Quantum bond vibrations in a C₁₄H₈ skeleton with one four-membered ring, two five-membered rings and one six-membered ring

In a Su–Schrieffer–Heeger model without Coulomb terms, 14 π electrons in all, each of spin ½, move on 14 carbon atoms, bonded along 1–2–3–4–5–6–7–8–9–1, 3–8, 4–11–12–13–14–10–11, 5–10. The one-electron matrix h has −t on each of the 17 bonds, and each t is the coordinate of its own untruncated oscillator, with the potential (t − 1)²/κ and the quantum ω. In units of an unstrained bond's hopping, κ = 0.4 and ω = 0.05. Enclose the ground energy E, counted from the free oscillators' zero-point energy.

Bounds are rounded outwards (lower ones down, upper ones up), and both terms of a bond's energy are rounded so as to lower it. The tables' gaps come from the printed numbers.

At t = 1, det(x + h) = x(x² + x − 1)(x¹¹ − x¹⁰ − 15x⁹ + 14x⁸ + 79x⁷ − 69x⁶ − 179x⁵ + 148x⁴ + 167x³ − 129x² − 47x + 32). The occupied Hückel levels are −2.605, −2.119, −1.516, −1.285, −0.922, −0.618, −0.510, which before rounding give −19.148. A Lewis structure that doubles 1–2, 3–4, 5–10, 6–7, 8–9, 11–12, 13–14, at t = 1.4, gives E ≤ −7·2.4 = −16.8.

At any geometry the electrons' energy is at least −tr|X|, with X = h − μ, and tr|X| ≤ tr(A + XA⁻¹X)/2 for every matrix A > 0. That is quadratic in the t's, so H lies above a set of softened harmonic oscillators. For μ = 0 and a diagonal A, each atom adds −A/2. A bond gains −ct², with c the mean of 1/A on its two atoms, and its ground energy is −c/(1 − κc) + (ω/2)(√(1 − κc) − 1).
A = 2, as in McClelland's bound, gives E ≥ −14·1 − 17(0.625 + 0.0027) = −24.6709. Better, take A = 1.8 on the eight atoms with two bonds and 2.1 on the six atoms with three bonds:
five bonds of type 2–2: c = 5/9, 1 − κc = 7/9, energy −0.7143 − 0.003
six bonds of type 2–3: c = 65/126, 1 − κc = 50/63, energy −0.65 − 0.0028
six bonds of type 3–3: c = 10/21, 1 − κc = 17/21, energy −0.5883 − 0.0026
So E ≥ −(8·1.8 + 6·2.1)/2 − 5·0.7173 − 6·0.6528 − 6·0.5909 = −24.5487.

From above, relaxing the bonds to t = 1 + κp, with p the bond order, moves the levels to −3.14, −2.60, −1.90, −1.59, −1.18, −0.77, −0.64, at an elastic cost of 2.241. From the unrounded levels, that determinant gives E ≤ −21.382, and mixing in states with one phonon and one electron–hole pair gives E ≤ −21.405 (30 ms). The unrounded levels' HOMO–LUMO gap goes from 0.510 to 0.682. The tables give upper minus lower bound relative to the upper bound's gain over Hückel, here 2.257. The choice A = |X|, with μ at the Fermi level, makes the inequality exact at one geometry. At the relaxed one its diagonal is 1.63, 1.52, 1.89, 1.81, 1.83, 1.62, 1.60, 1.90, 1.51, 1.77, 1.77, 1.59, 1.59, 1.59. The first two rows are worked above, and each later bound is a separate certificate with a full matrix A.
A | E ≥ | gap
a number | −24.6709 | 145%
by number of bonds | −24.5487 | 139%
|X| with every t ≈ 1.23 | −21.540 | 6.0%
|X| at the relaxed geometry | −21.483 | 3.5%
optimized (70 ms) | −21.480 | 3.3%

At the relaxed geometry the comparison potential touches the true one and is convex, so for classical nuclei that geometry is the global minimum (to 10⁻⁶ in energy). The optimized A leaves frequencies of 0.64 to 0.91 times ω. Against the determinant it loses 0.098, 1.9% of that in the potential's minimum and 98.1% in zero-point energy, while the phonon admixture gains 0.023. Uncertified:
bonds | Hückel p | relaxed t | mean t in the lower bound
1–2 | 0.66 | 1.27 | 1.27
1–9 | 0.65 | 1.26 | 1.26
2–3 | 0.55 | 1.22 | 1.22
3–4 | 0.56 | 1.23 | 1.22
3–8 | 0.47 | 1.19 | 1.19
4–5 | 0.37 | 1.14 | 1.14
4–11 | 0.53 | 1.22 | 1.21
5–6 | 0.62 | 1.24 | 1.24
5–10 | 0.50 | 1.21 | 1.20
6–7 | 0.68 | 1.28 | 1.28
7–8 | 0.56 | 1.22 | 1.22
8–9 | 0.56 | 1.23 | 1.23
10–11 | 0.30 | 1.10 | 1.11
10–14 | 0.66 | 1.27 | 1.26
11–12 | 0.64 | 1.26 | 1.26
12–13 | 0.64 | 1.25 | 1.25
13–14 | 0.62 | 1.25 | 1.25

one change | range of relaxed t | E ≥, relaxed A | E ≥, optimized A | E ≤ | gap
ω = 0.03 | as above | −21.443 | −21.442 | −21.396 | 2.0%
ω = 0.3 | as above | −21.980 | −21.922 | −21.499 | 18%
ω = 0.5 | as above | −22.378 | −22.241 | −21.558 | 28%
ω = 1 | as above | −23.373 | −22.962 | −21.671 | 51%
κ = 0.1 | 1.03 to 1.07 | −19.733 | −19.733 | −19.712 | 3.7%
κ = 0.2 | 1.06 to 1.14 | −20.316 | −20.316 | −20.276 | 3.5%
κ = 0.3 | 1.08 to 1.21 | −20.900 | −20.898 | −20.841 | 3.4%
κ = 1.2 | 1.21 to 1.93 | unstable | −26.180 | −25.939 | 3.5%
κ = 1.5 | 1.30 to 2.28 | unstable | −28.017 | −27.681 | 3.9%